Sobolev's inequality for an ellipsoidal well

(a) A particle in three dimensions has H = −∇² − λv (ħ²/2m = 1), with v = s e^(−s) and s² = 2x² + 4y² − yz + 2z². Enclose the coupling λ* above which it binds.
(b) As in (a), with s² = 2x² + 4y² − yz + 9z².

Bounds are rounded outwards (lower ones down, upper ones up). Their gap and ratio come from the rounded numbers as printed.

(a) Sobolev's inequality ∫|∇ψ|² ≥ 3(π/2)^(4/3)‖ψ‖₆² and Hölder's exclude binding while λ(∫v^(3/2))^(2/3) ≤ 3(π/2)^(4/3). The form s² has the matrix [[2, 0, 0], [0, 4, −1/2], [0, −1/2, 2]], with determinant 31/2 and trace 8. As ∫s²v^(3/2) ds = 35√6·√π/81, ∫v^(3/2) = 4π·(35√6·√π/81)/√(31/2) = 280√93·π^(3/2)/2511, and λ* ≥ 3(67797π/1254400)^(1/3) > 1.661.

For a trial function f(s), cut off far out, |∇s|² averages to a third of the trace. Here f = (1 − e^(−s/2))/s has ∫s²f′² ds = 1/4 and ∫s²vf² ds = 13/36, so λ* ≤ (8/3)·(1/4)/(13/36) = 24/13 < 1.847.

So 1.661 ≤ λ* ≤ 1.847, a gap of 10% of the upper bound. The bounds' ratio is 1.11, of which a factor 1.07 is the arithmetic over the geometric mean of the matrix's eigenvalues.

(b) The form s² has the matrix [[2, 0, 0], [0, 4, −1/2], [0, −1/2, 9]], with determinant 143/2 and trace 15. As ∫s²v^(3/2) ds = 35√6·√π/81, ∫v^(3/2) = 4π·(35√6·√π/81)/√(143/2) = 280√429·π^(3/2)/11583, and λ* ≥ 3(312741π/1254400)^(1/3) > 2.76.

Here f = (1 − e^(−s/2))/s has ∫s²f′² ds = 1/4 and ∫s²vf² ds = 13/36, so λ* ≤ 5·(1/4)/(13/36) = 45/13 < 3.47.

So 2.76 ≤ λ* ≤ 3.47, a gap of 20% of the upper bound. The bounds' ratio is 1.26, of which a factor 1.20 is the arithmetic over the geometric mean of the matrix's eigenvalues.